Lower bounds from smaller clusters, for a negative biexciton with hole masses 5 and 1 and electron masses 1.5, 1.5 and 1

Five point charges move in continuous three-dimensional space, with H = Σ pᵢ²/2mᵢ + Σᵢ<ⱼ qᵢqⱼ/rᵢⱼ and ħ = 1. Particles 1 to 5 have charges +1, −1, −1, +1, −1 and masses 5, 1.5, 1.5, 1, 1. E is the bottom of the spectrum, at zero total momentum, with identical particles symmetric in space. Labels such as 12 name groups of particles. Bound E by splitting H.

Bounds are rounded outwards (lower ones down, upper ones up), with each ν in the sums over pairs rounded down. Gaps, and percentages of them, come from the printed numbers.

If H is split into pieces, E is at least the sum of their ground energies. An attraction −g/r with kinetic energy νk²/2, where the momentum k is conjugate to the separation, has the ground energy −g²/(2ν). An isolated pair has ν = 1/mᵢ + 1/mⱼ:
attracting pairs | g | ν | energy alone
12, 13 | 1 | 13/15 | −15/26
15 | 1 | 1.2 | −5/12
24, 34 | 1 | 5/3 | −0.3
45 | 1 | 2 | −0.25

Drop the repulsions (14, 23, 25, 35) and divide each particle's kinetic energy equally among its attractions. Rounded down, the pairs get ν₁₂ = ν₁₃ = 0.4; ν₁₅ = 17/30; ν₂₄ = ν₃₄ = 2/3; ν₄₅ = 5/6, so E ≥ −½[2 × 1/0.4 + 1/(17/30) + 2 × 1/(2/3) + 1/(5/6)] ≥ −5.4824. Better, particle 1 gives 0.4 to 12, 0.4 to 13 and 0.2 to 15; 2 gives 0.76 to 12 and 0.24 to 24; 3 gives 0.76 to 13 and 0.24 to 34; 4 gives 0.43 to 24, 0.43 to 34 and 0.14 to 45; 5 gives 0.55 to 15 and 0.45 to 45. Then ν₁₂ = ν₁₃ = 0.5866; ν₁₅ = ν₂₄ = ν₃₄ = ν₄₅ = 0.59, and E ≥ −½[2 × 1/0.5866 + 4 × 1/0.59] ≥ −5.0946.

At zero total momentum p₁ can be eliminated, and any combination Σcₙpₙ with cⱼ − cᵢ = 1 (and c₁ = 0) is conjugate to the separation of i and j. A semidefinite program picks
k₁₂ = p₂ + 0.18p₃ + 0.36p₄ + 0.19p₅, ν₁₂ = 0.687
k₁₃ = 0.18p₂ + p₃ + 0.36p₄ + 0.19p₅, ν₁₃ = 0.687
k₁₅ = 0.13p₂ + 0.13p₃ + 0.26p₄ + p₅, ν₁₅ = 0.847
k₂₄ = −0.37p₂ + 0.1p₃ + 0.63p₄ + 0.12p₅, ν₂₄ = 0.907
k₃₄ = 0.1p₂ − 0.37p₃ + 0.63p₄ + 0.12p₅, ν₃₄ = 0.907
k₄₅ = −0.07p₂ − 0.07p₃ − 0.49p₄ + 0.51p₅, ν₄₅ = 1.013
To three decimals, Σνk² is 0.862p₂² + 0.862p₃² + 1.199p₄² + 1.186p₅² + 0.399p₂·p₃ + 0.402p₂·p₄ + 0.397p₂·p₅ + 0.402p₃·p₄ + 0.397p₃·p₅ + 0.396p₄·p₅, and twice the kinetic energy is 0.867p₂² + 0.867p₃² + 1.2p₄² + 1.2p₅² + 0.4p₂·p₃ + 0.4p₂·p₄ + 0.4p₂·p₅ + 0.4p₃·p₄ + 0.4p₃·p₅ + 0.4p₄·p₅. Unrounded, the latter minus the former is positive semidefinite. So E ≥ −½[2 × 1/0.687 + 1/0.847 + 2 × 1/0.907 + 1/1.013] ≥ −3.6421.

A triple can also keep part of a repulsion. Each takes a positive part of the kinetic form, which fixes its three ν (rounded here, with their shares of the isolated values; the rest of each is spent in triples that lack that pair). Its energy is at least inf (hφ)/φ for its Hamiltonian h and any φ > 0 (Barta). Here log φ is a polynomial of 255 terms in compactified distances, and Bernstein expansions verify the infimum. With optimized shares:
123: potential −0.47/r₁₂ − 0.47/r₁₃ + 0.52/r₂₃, with ν₁₂ = 0.3617 (42%), ν₁₃ = 0.3617 (42%), ν₂₃ = 0.1987 (15%). Its pair 12 alone would have −0.3054, and the triple is above −0.30881.
125 (and likewise 135): potential −0.29/r₁₂ − 0.37/r₁₅ + 0.47/r₂₅, with ν₁₂ = 0.2258 (26%), ν₁₅ = 0.3675 (31%), ν₂₅ = 0.0452 (2.7%). Its pair 12 alone would have −0.1862, and the triple is above −0.18668.
124 (and likewise 134): potential −0.24/r₁₂ − 0.3/r₂₄ + 0.33/r₁₄, with ν₁₂ = 0.2377 (27%), ν₂₄ = 0.3714 (22%), ν₁₄ = 0.0192 (1.6%). Its pair 24 alone would have −0.1212, and the triple is above −0.12244.
234: potential −0.39/r₂₄ − 0.39/r₃₄ + 0.48/r₂₃, with ν₂₄ = 0.5120 (31%), ν₃₄ = 0.5120 (31%), ν₂₃ < 0.0001. Its pair 24 alone would have −0.1485, and the triple is above −0.14945.
245 (and likewise 345): potential −0.31/r₂₄ − 0.355/r₄₅ + 0.53/r₂₅, with ν₂₄ = 0.3913 (23%), ν₄₅ = 0.5132 (26%), ν₂₅ = 0.0082 (0.49%). Its pair 24 alone would have −0.1228, and the triple is above −0.12310.
145: potential −0.26/r₁₅ − 0.29/r₄₅ + 0.34/r₁₄, with ν₁₅ = 0.3478 (29%), ν₄₅ = 0.4326 (22%), ν₁₄ = 0.0046 (0.38%). Its pair 15 alone would have −0.09718, and the triple is above −0.09779.
So E ≥ −0.30881 − 2 × 0.18668 − 2 × 0.12244 − 0.14945 − 2 × 0.12310 − 0.09779 ≥ −1.4205.

From above, 300 correlated Gaussians give E ≤ −0.9193, in ball arithmetic. Relative to that energy:
pieces | E ≥ | gap | seconds
pairs, equal shares | −5.4824 | 496% | –
pairs, tuned shares | −5.0946 | 454% | –
pairs, mixed momenta | −3.6421 | 296% | 0.03
triples | −1.4205 | 55% | 100
Thus −1.4205 ≤ E ≤ −0.9193, from the row for triples. Triples close 82% of the gap that pairs leave.

The rest is uncertified. The triples' own trial energies add up to −1.4115, so up to about 1.8% of their gap comes from bounding them, and the rest from the splitting. With the repulsions dropped, the best triples would give about −3.50. In the Gaussian state the repulsion is 0.365 (14), 0.385 (23) and 0.430 (25, 35), or 43% of the pairs' gap of 2.7228. Each triple's mean in that state exceeds its bound. The last column is the loss, relative to |E|, of the best splitting without that triple and its copies.
triple | mean | excess, over all copies | loss without it
123 | −0.27745 | 0.03136 | 16%
125 (×2) | −0.12747 | 0.11842 | 23%
124 (×2) | −0.09654 | 0.05180 | 25%
234 | −0.07211 | 0.07734 | 6.5%
245 (×2) | −0.05883 | 0.12854 | 22%
145 | −0.00417 | 0.09362 | 2.9%

The relaxations' optimal ⟨1/r⟩, beside the Gaussian state's:
pairs | coupling | pairs' optimum | triples' optimum | Gaussians
12, 13 | −1 | 1.46 | 0.66 | 0.781
14 | +1 | dropped | 0.10 | 0.365
15 | −1 | 1.18 | 0.49 | 0.269
23 | +1 | dropped | 0.019 | 0.385
24, 34 | −1 | 1.10 | 0.39 | 0.447
25, 35 | +1 | dropped | under 0.004 | 0.215
45 | −1 | 0.987 | 0.35 | 0.292